Be₂⁷⁺ at a bond length of 1, lowest δg state: bounding the mean inverse distance from a nucleus from both sides by a moment bootstrap

An electron moves around two fixed nuclei on the z axis: A, of charge 4, at z = −0.5, and B, of charge 4, at z = 0.5. Its distances are a from A and b from B. E is the lowest level with angular momentum 2 about the z axis. In atomic units, without the constant Coulomb energy between A and B,
  H = −∇²/2 + V, with V = −4/a − 4/b.
Take it as known from a trial state that E ≤ −3.11112. The trial state's other means are not bounds, however. The task is to bound the mean inverse distance from a nucleus in the exact state, without a basis set.

The configurations are |a − b| ≤ 1 ≤ a + b. Let c = (a² + b² − 1)/(2ab), the cosine of the angle between the directions to A and B. The lowest state is unique and has no nodes beyond those that its symmetry forces, so it is χ times a function of a and b that is symmetric in a and b, where χ = (x + iy)². As ∇²χ = 0, ∇²(χf) = χΔf, where Δf = ∇²f + 2∇χ·∇f/χ. Then
  |∇a|² = 1, |∇b|² = 1, ∇a·∇b = c, Δa = 6/a, Δb = 6/b.
The quantity to bound is the mean of O = 1/(2a) + 1/(2b). In the trial state, which comes from a large variational calculation, this mean is about 0.7022 (computed).

Let ψ be the lowest state, ⟨X⟩ the mean of X with weight |ψ|², and g = ∇ ln(ψ/χ). For any function f, ⟨f(H − E)⟩ = 0, which after integrating by parts reads
  ⟨f|g|²/2 + f(V − E) − Δf/4⟩ = 0.
For any vector field Y, integrating by parts gives
  ⟨Y·g + div Y/2⟩ = 0,
where div includes the weight |χ|², so that div(h∇v) = ∇h·∇v + hΔv. Here Y and ∇f must stay bounded near the charges, have no jumps, and grow at most like a power, so that no boundary term is left. The bootstrap keeps a few of these identities, forgets that they come from a wave function, and allows any probability distribution of the configuration and of g that satisfies them. The bound is the most extreme mean of any allowed distribution. An identity that this distribution already satisfies can't improve it alone. One that it violates may not either, if other distributions tie with it. To prove a bound, add the identities with multipliers, so that f and Y become sums. Completing the square in g gives
  ⟨f(V − E) − Δf/4 + div Y/2 − |Y|²/(2f)⟩ ≤ 0, provided that f ≥ 0.
As f ≥ 0, this stays true with E raised to −3.11112. Call the function in these brackets U. Then if O + U ≥ C everywhere, ⟨O⟩ ≥ C, and if O − U ≤ C everywhere, ⟨O⟩ ≤ C. “Proved” means that this was verified rigorously for all configurations by Bernstein subdivision. Proved bounds are rounded outwards. Limits are for ε → 0⁺, and a vanishing probability can still add to a mean that is large there. The distributions are rounded, so they meet even the kept identities only to within about 3% of their terms.

Each round scans a list of 16 simple identities for single additions, taking each f with its matching Y. It also looks for groups, by adding all the identities up to some degree and, if they gain, dropping the least useful in turn. It sets aside additions that gain too little, are numerically doubtful, or would bring more than 6 new identities or 14 in all. Of the rest it keeps the one with the largest estimate of ln(old gap/new gap)/(n + 1), even if another has a better bound. Here n is the number of identities added, and the gap is to the trial state's mean of O. Any other additions shown are picked afterwards, and only if their bounds are worse and don't nearly tie. The tests on the distributions also come afterwards, and play no part in the choice.

First the lower bound. Start with (1) and (2):
  (1) f = 1: ⟨|g|²⟩/2 − 4⟨1/a⟩ − 4⟨1/b⟩ − E = 0.
  (2) Y = ∇a + ∇b: ⟨∇a·g⟩ + ⟨∇b·g⟩ + 3⟨1/a⟩ + 3⟨1/b⟩ = 0.
With f = 0.35 and Y = 0.3∇a + 0.3∇b, ⟨O⟩ ≥ 0.574 is proved.
The allowed distribution with the smallest ⟨O⟩ is about this one (computed), which no wave function has:
  probability 1 at a = 3, b = 2 (on the axis, on the side of B), with g = −0.857∇a − 0.857∇b
  probability 0.32ε at a = 1 + ε, b = ε (at B), with g = −0.857∇a − 0.857∇b

Round 1. Some of the candidate identities, tested on this distribution with E = −3.11112:
  (3) f = a + b: ⟨(a + b)|g|²⟩/2 − 3⟨1/a⟩/2 − 3⟨1/b⟩/2 − 8 − 4⟨a/b⟩ − 4⟨b/a⟩ − E⟨a + b⟩ = 0.
    Here the left side is 7.3 − 0.5 − 1.2 − 8.0 − 7.3 − 2.7 + 15.6 ≈ 3.2.
  (4) Y = a∇b + b∇a: ⟨b∇a·g⟩ + ⟨a∇b·g⟩ + 3⟨a/b⟩ + 3⟨b/a⟩ + ⟨c⟩ = 0.
    Here the left side is −3.43 − 5.14 + 5.46 + 2.00 + 1.00 ≈ −0.11.
  (5) f = a² + b²: ⟨(a² + b²)|g|²⟩/2 − 7 − 4⟨a²/b⟩ − 4⟨a⟩ − 4⟨b²/a⟩ − 4⟨b⟩ − E⟨a² + b²⟩ = 0.
    Here the left side is 19.1 − 7.0 − 19.3 − 12.0 − 5.3 − 8.0 + 40.4 ≈ 7.9.
  (6) Y = a²∇b + b²∇a: ⟨b²∇a·g⟩ + ⟨a²∇b·g⟩ + 3⟨a²/b⟩ + 3⟨b²/a⟩ + ⟨ac⟩ + ⟨bc⟩ = 0.
    Here the left side is −6.9 − 15.4 + 14.5 + 4.0 + 3.0 + 2.0 ≈ 1.2.
  (7) Y = a²∇a + b²∇b: ⟨a²∇a·g⟩ + ⟨b²∇b·g⟩ + 4⟨a⟩ + 4⟨b⟩ = 0.
    Here the left side is −15.4 − 6.9 + 12.0 + 8.0 ≈ −2.3.
Adding identities to those kept so far would give (computed):
  (3) and (4): ⟨O⟩ ≥ 0.679
  (5), (6) and (7): ⟨O⟩ ≥ 0.652
Keep (3) and (4). Leaving one of them out would give, for example (computed):
  (3) alone: no gain (meaning under about 1% of what is left to gain)
With f = 0.568 + 0.161a + 0.161b and Y = (0.6 + 0.4b)∇a + (0.6 + 0.4a)∇b, ⟨O⟩ ≥ 0.678 is proved.
The allowed distribution with the smallest ⟨O⟩ is about this one (computed), which no wave function has:
  probability 0.63 at a = 1.21, b = 1.21 (in the midplane), with g = −1.13∇a − 1.13∇b
  probability 0.37 at a = 2.9, b = 1.9 (on the axis, on the side of B), with g = −1.01∇a − 1.31∇b

Round 2. Some of the candidate identities, tested on this distribution with E = −3.11112:
  (8) f = a³ + b³: ⟨(a³ + b³)|g|²⟩/2 − 6⟨a⟩ − 6⟨b⟩ − 4⟨a³/b⟩ − 4⟨a²⟩ − 4⟨b³/a⟩ − 4⟨b²⟩ − E⟨a³ + b³⟩ = 0.
    Here the left side is 35.8 − 11.0 − 8.8 − 22.7 − 16.1 − 7.2 − 9.0 + 42.9 ≈ 3.9.
  (9) Y = a³∇b + b³∇a: ⟨b³∇a·g⟩ + ⟨a³∇b·g⟩ + 3⟨a³/b⟩ + 3⟨b³/a⟩ + 3⟨a²c⟩/2 + 3⟨b²c⟩/2 = 0.
    Here the left side is −8.0 − 23.0 + 17.0 + 5.4 + 5.6 + 2.9 ≈ −0.1.
  (5) as above.
    Here the left side is 15.9 − 7.0 − 9.6 − 7.3 − 4.9 − 5.9 + 19.6 ≈ 0.8.
  (6) as above.
    Here the left side is −4.83 − 8.95 + 7.20 + 3.67 + 1.57 + 1.20 ≈ −0.14.
  (7) as above.
    Here the left side is −8.95 − 4.83 + 7.34 + 5.86 ≈ −0.58.
  (10) Y = a³∇a + b³∇b: ⟨a³∇a·g⟩ + ⟨b³∇b·g⟩ + 9⟨a²⟩/2 + 9⟨b²⟩/2 = 0.
    Here the left side is −23.0 − 8.0 + 18.2 + 10.2 ≈ −2.6.
  (11) Y = a∇a + b∇b: ⟨a∇a·g⟩ + ⟨b∇b·g⟩ + 7 = 0.
    Here the left side is −3.92 − 3.06 + 7.00 ≈ 0.02.
Adding identities to those kept so far would give (computed):
  (5), (6) and (7): ⟨O⟩ ≥ 0.6971
  (8), (9) and (10): ⟨O⟩ ≥ 0.6979
  (11): no gain
Keep (8), (9) and (10). Leaving one of them out would give, for example (computed):
  (8) and (9) alone: ⟨O⟩ ≥ 0.6976
  (8) and (10) alone: ⟨O⟩ ≥ 0.6827
With f = 0.997 + 0.144a + 0.144b + 0.00963a³ + 0.00963b³ and Y = (1.04 + 0.42b + 0.004a³ + 0.02b³)∇a + (1.04 + 0.42a + 0.02a³ + 0.004b³)∇b, ⟨O⟩ ≥ 0.6977 is proved.
The allowed distribution with the smallest ⟨O⟩ is about this one (computed), which no wave function has:
  probability 0.55 at a = 1.33, b = 0.97 (on the side of B), with g = −1.08∇a − 1.21∇b
  probability 0.45 at a = 2.4, b = 2 (on the side of B), with g = −1.14∇a − 1.28∇b
  probability 0.076ε³ at a = 1/ε + 1, b = 1/ε (far away, on the axis, on the side of B), with g = −1.25∇a − 1.25∇b

Round 3. Some of the candidate identities, tested on this distribution with E = −3.11112:
  (11) as above.
    Here the left side is −3.87 − 3.12 + 7.00 ≈ 0.01.
  (12) f = ab: ⟨ab|g|²⟩/2 − 3⟨a/b⟩/2 − 3⟨b/a⟩/2 − 4⟨a⟩ − 4⟨b⟩ − ⟨c⟩/2 − E⟨ab⟩ = 0.
    Here the left side is 7.60 − 1.94 − 1.16 − 7.25 − 5.73 − 0.39 + 8.93 ≈ 0.06.
  (13) Y = ab∇a + ab∇b: ⟨ab∇a·g⟩ + ⟨ab∇b·g⟩ + ⟨a(7 + c)⟩/2 + ⟨b(7 + c)⟩/2 = 0.
    Here the left side is −6.32 − 6.38 + 7.08 + 5.60 ≈ −0.02.
  (5) as above.
    Here the left side is 15.6 − 7.0 − 9.2 − 7.2 − 4.6 − 5.7 + 18.3 ≈ 0.2.
  (6) as above.
    Here the left side is −5.13 − 7.89 + 6.90 + 3.42 + 1.47 + 1.17 ≈ −0.06.
  (7) as above.
    Here the left side is −7.81 − 5.17 + 7.25 + 5.73 ≈ 0.00.
Adding identities to those kept so far would give (computed):
  (11): ⟨O⟩ ≥ 0.6999
  (12) and (13): ⟨O⟩ ≥ 0.6989
  (5), (6) and (7): ⟨O⟩ ≥ 0.6984
Keep (11). With f = 0.4708 + 0.2316a + 0.2316b + 0.00201a³ + 0.00201b³ and Y = (0.492 + 0.17a + 0.42b − 0.01a³ + 0.015b³)∇a + (0.492 + 0.42a + 0.17b + 0.015a³ − 0.01b³)∇b, ⟨O⟩ ≥ 0.6998 is proved.
The allowed distribution with the smallest ⟨O⟩ is left out, because once rounded it would make an addition that gains look useless.

Round 4. Some of the candidate identities:
  (14) Y = a²b∇b + ab²∇a: ⟨ab²∇a·g⟩ + ⟨a²b∇b·g⟩ + 7⟨a²⟩/2 + 7⟨b²⟩/2 + 2⟨abc⟩ = 0.
Adding identities to those kept so far would give (computed):
  (12) and (13): ⟨O⟩ ≥ 0.70041
  (14): ⟨O⟩ ≥ 0.70106
  (13): ⟨O⟩ ≥ 0.70039
  (7): ⟨O⟩ ≥ 0.70038
  (5), (6) and (7): ⟨O⟩ ≥ 0.70197
Keep (5), (6) and (7). Leaving one of them out would give, for example (computed):
  (5) and (7) alone: ⟨O⟩ ≥ 0.70167
  (5) and (6) alone: ⟨O⟩ ≥ 0.70173
With f = 0.298205 + 0.229806a + 0.229806b + 0.0096a² + 0.0096b² + 0.0000722a³ + 0.0000722b³ and Y = (0.2988 + 0.28a + 0.301b − 0.04a² + 0.064b² − 0.00152a³ + 0.0017b³)∇a + (0.2988 + 0.301a + 0.28b + 0.064a² − 0.04b² + 0.0017a³ − 0.00152b³)∇b, ⟨O⟩ ≥ 0.70195 is proved.

Now the upper bound. Start with (1) and (2).
With f = 0.325 and Y = 0.6∇a + 0.6∇b, ⟨O⟩ ≤ 1.21 is proved.
The allowed distribution with the largest ⟨O⟩ is about this one (computed), which no wave function has:
  probability 1 at a = 3, b = 2 (on the axis, on the side of B), with g = −1.85∇a − 1.85∇b
  probability 1.6ε at a = 1 + ε, b = ε (at B), with g = −1.85∇a − 1.85∇b

Round 1. Some of the candidate identities, tested on this distribution with E = −3.11112:
  (3) as above.
    Here the left side is 34.2 − 0.5 − 3.2 − 8.0 − 12.4 − 2.7 + 15.6 ≈ 23.0.
  (4) as above.
    Here the left side is −7.4 − 11.1 + 9.3 + 2.0 + 1.0 ≈ −6.2.
  (11) as above.
    Here the left side is −11.1 − 7.4 + 7.0 ≈ −11.5.
  (5) as above.
    Here the left side is 89.0 − 7.0 − 24.4 − 12.0 − 5.3 − 8.0 + 40.4 ≈ 72.7.
  (6) as above.
    Here the left side is −14.8 − 33.3 + 18.3 + 4.0 + 3.0 + 2.0 ≈ −20.8.
  (7) as above.
    Here the left side is −33.3 − 14.8 + 12.0 + 8.0 ≈ −28.1.
  (12) as above.
    Here the left side is 41.1 − 4.7 − 1.0 − 12.0 − 8.0 − 0.5 + 18.7 ≈ 33.6.
  (13) as above.
    Here the left side is −22.2 − 22.2 + 12.0 + 8.0 ≈ −24.4.
  (8) as above.
    Here the left side is 240 − 18 − 12 − 60 − 36 − 11 − 16 + 109 ≈ 196.
  (9) as above.
    Here the left side is −29.6 − 99.9 + 45.3 + 8.0 + 13.5 + 6.0 ≈ −56.7.
  (10) as above.
    Here the left side is −99.9 − 29.6 + 40.5 + 18.0 ≈ −71.0.
Adding identities to those kept so far would give (computed):
  (3), (4) and (11): ⟨O⟩ ≤ 0.77
  (5), (6) and (7): ⟨O⟩ ≤ 0.82
  (12) and (13): no gain
  (8), (9) and (10): ⟨O⟩ ≤ 0.91
Keep (3), (4) and (11). Leaving one of them out would give, for example (computed):
  (3) and (11) alone: no gain
  (3) and (4) alone: ⟨O⟩ ≤ 0.83
With f = 1.07 and Y = (1.4 − 0.3a + 0.3b)∇a + (1.4 + 0.3a − 0.3b)∇b, ⟨O⟩ ≤ 0.775 is proved.
The allowed distribution with the largest ⟨O⟩ is about this one (computed), which no wave function has:
  probability 1 at a = 1.52, b = 1.13 (on the side of B), with g = −1.2∇a − 1.42∇b
  probability 0.12ε² at a = 1/ε² + 0.5 + 0.5ε, b = 1/ε² + 0.5 − 0.5ε (far away, in the midplane), with g = −1.31∇a − 1.31∇b

Round 2. Some of the candidate identities, tested on this distribution with E = −3.11112:
  (12) as above.
    Here the left side tends to +∞.
  (13) as above.
    Here the left side tends to −∞.
Adding identities to those kept so far would give (computed):
  (12) and (13): ⟨O⟩ ≤ 0.718
Keep (12) and (13). With f = 1.9938 − 0.236a − 0.236b + 0.036ab and Y = (2.24 − 0.6a + 0.2b + 0.01ab)∇a + (2.24 + 0.2a − 0.6b + 0.01ab)∇b, ⟨O⟩ ≤ 0.719 is proved.
The allowed distribution with the largest ⟨O⟩ is about this one (computed), which no wave function has:
  probability 0.45 at a = 2.12, b = 2.12 (in the midplane), with g = −1.24∇a − 1.24∇b
  probability 0.4 at a = 1.2, b = 1.2 (in the midplane), with g = −1.2∇a − 1.2∇b
  probability 0.15 at a = 1.32, b = 0.63 (on the side of B), with g = −1.01∇a − 1.37∇b

Round 3. Some of the candidate identities, tested on this distribution with E = −3.11112:
  (6) as above.
    Here the left side is −6.00 − 6.42 + 5.55 + 4.44 + 1.30 + 1.23 ≈ 0.10.
  (15) f = a²b + ab²: ⟨(a²b + ab²)|g|²⟩/2 − 3⟨a²/b⟩/2 − 7⟨a⟩/2 − 3⟨b²/a⟩/2 − 7⟨b⟩/2 − 4⟨a²⟩ − 8⟨ab⟩ − ⟨ac⟩ − 4⟨b²⟩ − ⟨bc⟩ − E⟨a²b + ab²⟩ = 0.
    Here the left side is 28.8 − 2.8 − 5.7 − 2.2 − 5.3 − 11.4 − 21.8 − 1.3 − 10.6 − 1.2 + 31.7 ≈ −1.8.
  (14) as above.
    Here the left side is −11.6 − 11.8 + 10.0 + 9.3 + 4.5 ≈ 0.4.
  (16) Y = a²b∇a + ab²∇b: ⟨a²b∇a·g⟩ + ⟨ab²∇b·g⟩ + 8⟨ab⟩ + ⟨a²c⟩/2 + ⟨b²c⟩/2 = 0.
    Here the left side is −11.7 − 11.6 + 21.8 + 1.2 + 1.1 ≈ 0.8.
  (7) as above.
    Here the left side is −6.39 − 6.00 + 6.53 + 6.11 ≈ 0.25.
Adding identities to those kept so far would give (computed):
  (6): ⟨O⟩ ≤ 0.7181
  (14), (15) and (16): ⟨O⟩ ≤ 0.7090
  (7): ⟨O⟩ ≤ 0.7139
Keep (14), (15) and (16). Leaving one of them out would give, for example (computed):
  (14) and (15) alone: no gain
  (15) and (16) alone: ⟨O⟩ ≤ 0.7096
With f = 1.2628 + 0.0495a + 0.0495b − 0.332ab + 0.0297a²b + 0.0297ab² and Y = (1.519 − 0.2a + 0.31b − 0.4ab + 0.064a²b + 0.01ab²)∇a + (1.519 + 0.31a − 0.2b − 0.4ab + 0.01a²b + 0.064ab²)∇b, ⟨O⟩ ≤ 0.7093 is proved.
One more round was tried, but did not end in a better proved bound.

Together, 0.70195 ≤ ⟨O⟩ ≤ 0.7093.